Inner projections for two particles in a two-dimensional trap, with dipolar repulsion

Two particles in ℝ² have H = ½(p₁² + p₂² + r₁² + r₂²) + V in oscillator units, with V = 5/r³ at distance r. E is the second level with relative angular momentum 2 (as for bosons) and an unexcited centre of mass.

Bounds are rounded outwards (lower ones down, upper ones up). Gaps come from the printed numbers.

Write the state as f(r) times the free r² exp(−r²/4). On f, H = 4 + K + V, and means ⟨…⟩ have the weight r⁵ exp(−r²/2). Here Krᵏ = k rᵏ − k(k + 4) rᵏ⁻², so Kr = −5/r + r and Kr² = −12 + 2r². Its levels are 0, 2, 4, 6, … ⟨Krᵏ⟩ = 0 and ⟨r⟩ = μ = (15/8)√(π/2) ≈ 2.349964 give ⟨r⁻¹⟩ = (1/5)μ, ⟨r²⟩ = 6, ⟨r³⟩ = 7μ, ⟨r⁴⟩ = 48, ⟨r⁵⟩ = 63μ, ⟨r⁶⟩ = 480 and ⟨r⁷⟩ = 693μ.

Schwarz's inequality gives V ≥ |g⟩⟨g|/⟨g²/V⟩ for any g. Choosing g = (K − ε)f makes this weaker repulsion solvable: it lifts as many of K's levels above ε as the quadratic form G = ⟨fg⟩ + ⟨g²/V⟩ has negative directions. Try f = 1 − (1/6)r², with Kf = 2 − (1/3)r² and 1/V = r³/5:
⟨f²⟩ = ⟨1 − (1/3)r² + (1/36)r⁴⟩ = 1 − 2 + 4/3 = 1/3
⟨r³f²⟩ = ⟨r³ − (1/3)r⁵ + (1/36)r⁷⟩ = 7μ − 21μ + (77/4)μ = (21/4)μ.
So G ≈ 2.4675(ε − 2)² − 0.33333(ε − 2), negative from 2.000 to 2.135. Hence E − 4 ≥ 2.135.

At ε = 2.584, one of two levels must be lifted:
f = 1 − 2.567r + 0.8055r²
g = 12.835/r − 12.25 + 4.066128r − 0.470412r²
⟨fg⟩ ≈ −0.518211
⟨g²/V⟩ ≈ 0.517817.
G ≈ −0.000394 < 0, so E − 4 ≥ 2.584. Bazley's projection on 2, 3, 4, 8 and 16 of K's eigenfunctions gives 2.220, 2.398, 2.498, 2.607 and 2.6265.

Building f from the first n of 1, r, r², …, with Rayleigh–Ritz in the same, encloses E − 4. Gaps are relative to V's shift of this level, about 0.629.
n | lower | upper | gap | time
3 | 2.584 | 2.635 | 8.1% | 10 ms
4 | 2.62850 | 2.62888 | 0.060% | 10 ms
6 | 2.62851 | 2.62878 | 0.043% | 20 ms
8 | 2.62856 | 2.62868 | 0.019% | 30 ms
12 | 2.6286292 | 2.6286354 | 0.00099% | 70 ms
16 | 2.62863465 | 2.62863486 | 3.3×10⁻⁵% | 0.10 s
24 | 2.628634754 | 2.628634771 | 2.7×10⁻⁶% | 0.23 s
So 6.628634754 ≤ E ≤ 6.628634771.